A moment bootstrap for the Hubbard model on the diamond chain at n = 1

Spin-½ electrons move on an infinite one-dimensional lattice with sites A, B and C in each cell. Each cell's bonds, with the far end's cell offset in brackets, are A–B, A–C, B–A(1), C–A(1). Coordination numbers are 4 for A, and 2 for B and C.

  H = −Σ_bonds t T_ij + Σ_sites (U/2) q_i²,

with T_ij = Σ_σ (c†_iσ c_jσ + h.c.) and q_i = n_i − 1. Here t = 1 and U = 5. There is n = 1 electron per site, and e is the ground-state energy per site. Which families of operators raise the lower bound on e most?

Bounds on e are rounded outwards (lower ones down, upper ones up). Gaps and percentages come from the rounded bounds.

For any operators O_a, the matrix ⟨O_a† O_b⟩ is positive semidefinite. The expectation values (moments) of a ground state averaged over the symmetries of H, particle–hole included, obey this. So the least energy of all symmetric moments that do, and that have the given density, is a lower bound, which a sum of squares certifies. Sites are named by position, so B1 is site B of cell 1. The equations of motion
  [c↑(A1), H] = −[c↑(B0) + c↑(C0) + c↑(B1) + c↑(C1)] + 5(n↓(A1) − ½) c↑(A1),
  [c↑(B0), H] = −[c↑(A0) + c↑(A1)] + 5(n↓(B0) − ½) c↑(B0)
suggest which O to try.

Positive density matrices on single bonds, kept throughout, give e ≥ −1.6951. At that optimum the amplitudes g = ⟨c†_i↑ c_j↑⟩ around site A have Σg² = 4 × 0.4527² ≈ 0.820, above Pauli's limit ⟨n↑⟩(1 − ⟨n↑⟩) = 0.500 × 0.500 ≈ 0.250. Operators are taken from windows: those of radius 0 to 7, counted in bonds, around the site B0 hold 1, 3, 8, 10, 14, 16, 20 and 22 sites. Taking as O every c_i and c†_i in the largest window gives −1.0726. That optimum has Σg² = 4 × 0.2265² ≈ 0.205. The site is empty, spin up, spin down or doubly occupied with probabilities 0.027, 0.473, 0.473 and 0.027, for which Cauchy–Schwarz allows 0.473(√0.027 + √0.027)² ≈ 0.051, so no state has these moments. Adding b_iσ = (2n_i,−σ − 1)c_iσ gives −0.6801. With windows of radius 0, 1, 2, 3, 5 and 7 this bound is −1.6951, −1.1126, −0.6951, −0.6835, −0.6804 and −0.6801.

Upper bounds come from trial states. Uncorrelated sites, filled at random so as to minimize just the on-site terms, have energy 0. A Hartree–Fock state (local spins up to 0.44, a net spin of 0.17 per site) gives e ≤ −0.4765. Matrix-product states of bond dimension 16 and 40 give e ≤ −0.5329 and −0.5336, the last with Sᶻ = 1/2 per cell. A gap is the distance from a lower bound to −0.5336, relative to the energy 0.5336 gained over the uncorrelated sites.

Each round now tries every remaining family and keeps the best. One-site operators fill the window of radius 5, and the others that of radius 4, which has 16 bonds. Here a pair i, j is a bond; a triple i, j, k is any three connected sites; l is two bonds from i; S is the spin. Adjoints and all spin components are included. The 4-site ρ is the density matrix of the sites A0 B0 C0 A1. A ground state also has ⟨[H, O]⟩ = 0, which is tried for number-conserving O of low degree whose equation needs no new moments. Each entry is the rise of the rounded lower bound, in percent of the distance 0.1465 from −0.6801 to the upper bound, and 0 stands for anything under 0.05.
family | new moments at first | round 1 | round 2 | round 3 | round 4 | round 5 | round 6
{n_i, n_i², S_i, c†_i c_j} | 156 | 0 | 0 | 0 | 0 | 0 | 0
{c_i c_i, c_i c_j} | 60 | 0 | 0 | 0 | 0 | 0 | 0
q_i c_j | 89 | 13.3 | 0.5 | 0.5 | 0.4 | 0.5 | kept
S_i c_j | 112 | 67.5 | kept | kept | kept | kept | kept
c†_i c_j c_j | 89 | 3.1 | 0.5 | 0.1 | 0.2 | 0.4 | 0.3
S_i S_j | 58 | 0 | 0 | 0 | 0 | 0 | 0
q_i q_j | 25 | 0 | 0 | 0 | 0 | 0 | 0
S_i b_j | 112 | 22.1 | 7.5 | 4.9 | kept | kept | kept
c_i c_j c_k | 130 | 0 | 0 | 0 | 0 | 0 | 0
c_i c_l | 94 | 0 | 0 | 0 | 0 | 0 | 0
q_i c_l | 125 | 8.6 | 0.7 | 0.2 | 0.4 | 0.4 | 0.8
S_i c_l | 156 | 42.4 | 14.0 | kept | kept | kept | kept
4-site ρ | 156 | 36.5 | 8.3 | 0.8 | 1.6 | kept | kept
⟨[H, O]⟩ = 0 | 0 | no equations | no equations | 0.1 | 0.2 | 0.5 | 0.4
Most of what S_i c_l offered in round 1 is also supplied by S_i c_j. Most of what 4-site ρ offered in round 1 is also supplied by S_i c_j.

In the ladder each row adds to those above it. The last columns are some uncertified means at one optimum. Sums and limits use their unrounded values.
added | moments | largest matrix | seconds for this solve alone | lower bound | gap | q_i² on A | q_i² on B and C | T_ij | S_i·S_j | Σg² | its Cauchy–Schwarz limit
bonds only | 8 | 4 | <0.1 | −1.6951 | 218% | 0.288 | 0.288 | 1.811 | −0.534 | 0.820 | 0.205
c_i | 14 | 22 | <0.1 | −1.0726 | 101% | 0.054 | 0.054 | 0.906 | −0.709 | 0.205 | 0.051
b_i | 40 | 44 | <0.1 | −0.6801 | 27% | 0.198 | 0.099 | 0.757 | −0.484 | 0.143 | 0.159
S_i c_j | 152 | 76 | 0.1 | −0.5812 | 8.9% | 0.205 | 0.121 | 0.715 | −0.268 | 0.128 | 0.163
S_i c_l | 433 | 124 | 0.5 | −0.5607 | 5.1% | 0.207 | 0.116 | 0.695 | −0.253 | 0.121 | 0.164
S_i b_j | 775 | 156 | 1 | −0.5535 | 3.7% | 0.209 | 0.121 | 0.696 | −0.257 | 0.121 | 0.165
4-site ρ | 907 | 156 | 2 | −0.5512 | 3.3% | 0.209 | 0.121 | 0.696 | −0.260 | 0.121 | 0.166
q_i c_j | 1145 | 188 | 4 | −0.5505 | 3.2% | 0.209 | 0.121 | 0.695 | −0.260 | 0.121 | 0.165
q_i c_l | 1511 | 236 | 6 | −0.5494 | 3.0% | 0.208 | 0.121 | 0.693 | −0.260 | 0.120 | 0.165
all the others at once | 2385 | 268 | 15 | −0.5483 | 2.8% | 0.209 | 0.119 | 0.690 | −0.261 | 0.119 | 0.165
A spin with four neighbours has Σ_j S_i·S_j ≥ −1.5. In the row 'b_i', site A holds a spin with probability 0.802, which allows −1.203, yet the sum is −1.936. The later rows respect this to 0.01 at that site.

From the bound −0.5494 after round 6, leaving out c_i costs 0.0410; b_i costs 0.0299; S_i c_j costs 0.0109; S_i c_l costs 0.0070; S_i b_j costs 0.0063; 4-site ρ costs 0.0023; q_i c_j costs 0.0012; q_i c_l costs 0.0011.

The gap 0.0147 of the best bound splits among the terms of H by the difference of their uncertified means:
term | coefficient per site | mean in the bound | in the best trial state | part of the gap
q_i² on A | 5/6 | 0.20860 | 0.20571 | −0.00241
q_i² on B and C | 5/3 | 0.11898 | 0.11733 | −0.00275
T_ij | −4/3 | 0.69031 | 0.67547 | 0.01979
These approximate parts add up to 0.01463.

Result: −0.5483 ≤ e ≤ −0.5336, a gap of 2.8%. The best mean-field energy found, −0.4765, is too high by 0.0571 to 0.0718.